Two electrons and a fixed charge of −2 in a trap, lowest ³Pᵉ state: finding a lower bound with a short, complete proof

Electrons 1 and 2 move around a fixed centre of charge −2. Their distances from it are a and b, and from each other u, and ∇ acts on the coordinates of both. A harmonic trap of frequency 2.5 pulls both towards the centre. E is the lowest level with orbital angular momentum 1 and even parity. In atomic units
  H = −∇²/2 + V, with V = 2/a + 2/b + 1/u + 25a²/8 + 25b²/8.
A large variational calculation gives a computed E, which guides the searches but is not used in the proofs. The task is to prove a lower bound without a basis set, and to find an upper bound.

Use Hylleraas's coordinates s = a + b, t = a − b and u. Let p = ab, and let c = (a² + b² − u²)/(2ab) be the cosine of the angle at the centre. So V = 1/u + 2s/p + 25s²/16 + 25t²/16, and the configurations are |t| ≤ u ≤ s. The Cartesian coordinates x₁, y₁, x₂, y₂ are measured from the centre. The lowest state with angular momentum 0 about the z axis is unique and has no nodes beyond those that its symmetry forces, so it is χ times a function of s, t and u that is even in t, where χ = x₁y₂ − y₁x₂. As ∇²χ = 0, ∇²(χf) = χΔf, where Δf = ∇²f + 2∇χ·∇f/χ. Then
  |∇s|² = 2, |∇t|² = 2, |∇u|² = 2, ∇s·∇t = 0, ∇s·∇u = s(1 − c)/u, ∇t·∇u = t(1 + c)/u, Δs = 4s/p, Δt = −4t/p, Δu = 8/u.

The local energy of φ = χ exp(−S) is
  W = Hφ/φ = V + ΔS/2 − |∇S|²/2.
For any state ψ of this form, integration by parts gives ⟨ψ|H − W|ψ⟩ = ∫|∇ψ − ψ∇φ/φ|²/2 ≥ 0, so E ≥ inf W (Barta's inequality). Here S must be finite inside the region. It may have cusps, but no kink across a surface, which would add a delta function to W. To be checked by hand, the proof must be short, so allow at most 65 terms in the numerator of W minus a constant, as one fraction in s, t and u. Limits are for ε → 0⁺. Proved bounds are rounded outwards.

A beam search adds simple terms to S one at a time, within that limit, with constants sized from the variational calculation. At each step it keeps up to three forms of S, judged by their gap to the computed E and the length of the numerator, and in all it tries about 290. The steps below retrace the start of the winning form, and show in hindsight that all but the last fall short of the final bound. Each new term is compared with others that are picked afterwards, from those that do clearly worse, or from the best few of those that are too long for the search.

Start with S = αs + β(a² + b²), for which
  W = 1/u + 10β + 2(α + 1)s/p + 25s²/16 + 25t²/16 − (α + βa + βb)² − (βa − βb)².
A search over simple configurations finds a few that bound inf W from above.
  At s = 2/ε, t = 0, u = 1/ε (both far away, 60° apart as seen from the centre), ε²W tends to C₁ = 25/4 − 4β², which must not be negative.
  At s = 2, t = 0.25, u = 1.75 (122° apart as seen from the centre), W is W₁ = −α² − 4αβ − 65β²/16 + 256α/63 + 10β + 177127/16128.
So inf W ≤ W₁ + C₁/5 = −α² − 4αβ − 389β²/80 + 256α/63 + 10β + 197287/16128, which is concave. Whatever the coefficients, that is at most 17.38.

Some candidates for a term γf, with all the coefficients optimized (computed):
  f | terms in the numerator | best γ | inf W
  su | 20 | no gain (meaning under about 1% of what is left to gain)
  t²u/(1 + s)² | 72 | 0.13 | 17.31
  u | 13 | −0.12 | 17.45
  u³/(1 + s)² | 70 | −0.099 | 17.39
  ln(2 + s) | 19 | −2.0 | 17.37
Another candidate within the limit, ln(3 + s + u), does better at this step. But the winning form has f = u, for which Δf = 8/u, so that S = αs + β(a² + b²) + γu.
The winning form has two more terms, ln(2 + s) and t²/(1 + s), which raise inf W to about 17.690 (computed). But no short proof is found beyond this step, so stop here.
This step's optimum has α ≈ −0.439, β ≈ 1.25 and γ ≈ −0.119. To leave room to round the coefficients, aim for E ≥ 17.4. The best bound proved along the way is E ≥ 17.52, with S = 5(a² + b²)/4 − u/8 − 7 ln(2 + s)/4, but its proof is not short enough to check by hand.

Round the coefficients to fractions one at a time, optimizing the rest again. Repeat with larger denominators, and keep the shortest proof found. With S = −5s/12 + 5(a² + b²)/4 − u/8,
  ∂S/∂s = −5/12 + 5a/4 + 5b/4
  ∂S/∂t = 5a/4 − 5b/4
  ∂S/∂u = −1/8
  ΔS = −1/u + 25 − 5s/(3p)
Multiply W − 17.4 by D = 2880u(s² − t²), which is positive, one part at a time:
  D(V − 17.4) = 2880s² + 23040su − 2880t² − 50112s²u + 50112t²u + 4500s⁴u − 4500t⁴u
  DΔS/2 = −1440s² − 9600su + 1440t² + 36000s²u − 36000t²u
  D|∇S|²/2 = 500u(3s − 1)²(s² − t²) − 300s(3s − 1)(u² − t²) + 4500t²u(s² − t²) − 900t²(s² − u²) + 45u(s² − t²)
    = 545s²u − 300st² + 300su² − 545t²u − 3000s³u − 900s²u² + 3000st²u + 900t²u² + 4500s⁴u − 4500t⁴u
  N = D(W − 17.4) = 1440s² + 13440su − 1440t² − 14657s²u + 300st² − 300su² + 14657t²u + 3000s³u + 900s²u² − 3000st²u − 900t²u²
Using the symmetry, put t = svw and u = sv, with s ≥ 0, 0 ≤ v ≤ 1 and 0 ≤ w ≤ 1. Then
  N = s²N₁
  N₁ = 1440 + 13440v − 14657sv + 3000s²v − 300sv² + 900s²v² − 1440v²w² + 300sv²w² + 14657sv³w² − 3000s²v³w² − 900s²v⁴w²
    = 40v(1 − v²w²)(15 − 7s)² + 10v(1 − v²w²)(103 + 7v)(2 − s)² + 90(1 − v²w²)(4 − 3sv)² + 20v(1 − v)(14 + s + svw²) + sv(1 − v²w²)(3 + 10s + 20sv) + 280sv²w²(1 − v²) + 40v + 13120v³w² + 280v⁴w²
In the final forms, every term is a product of squares and of factors that are nonnegative in the allowed ranges, so W ≥ 17.4 everywhere, and E ≥ 17.4.

For an upper bound, try ψ = χP exp(−S), with S = αs and P a polynomial. With the parameters optimized (computed), a constant polynomial gives 19.480. Add up to three more terms, one at a time, for as long as each closes at least 5% of the gap to the computed E and leaves the working short.
For the first of them, nine candidates are tried. The best, and a few of those that do clearly worse, would give:
  st²: 19.034
  s²: 18.743
  su: 19.118
Keep s².
The other eight are tried for the next term, and are listed in the same way:
  u: 18.695
  st²: 18.058
  s: 18.639
  t²u: 18.124
  su: 18.680
Keep st².
The other seven are tried for the next term, and are listed in the same way:
  u: 18.056
  t⁴: 18.004
  t²: 18.051
Keep t⁴.

Take S = 10s/3 and P = 1 − 3s² + 3st² − t⁴. By the variational principle E ≤ ⟨WP² + |∇P|²/2⟩/⟨P²⟩, where ⟨X⟩ is the mean of X with weight |χ|² exp(−2S). Here
  W = V + ΔS/2 − |∇S|²/2 = 1/u − 100/9 + 26s/(3p) + 25s²/16 + 25t²/16
  P² = 1 − 6s² + 6st² + 9s⁴ − 2t⁴ − 18s³t² + 15s²t⁴ − 6st⁶ + t⁸
  |∇P|²/2 = 36s² − 36st² + 36s²t² + 9t⁴ − 48st⁴ + 16t⁶
The volume element times |χ|² is proportional to u(s² − t²)(s² − u²)(u² − t²), with t from 0 to u, u from 0 to s and s from 0 to ∞. Every integral is then a sum of ∫sˡtᵐuⁿ exp(−ks) = (l + m + n + 2)!/((m + 1)(m + n + 2)kˡ⁺ᵐ⁺ⁿ⁺³).
With the exact means, ⟨P²⟩ ≈ 46.0551 and ⟨WP² + |∇P|²/2⟩ ≈ 829.627, which proves E ≤ 18.014.

Together, 17.4 ≤ E ≤ 18.014, a window of 0.614.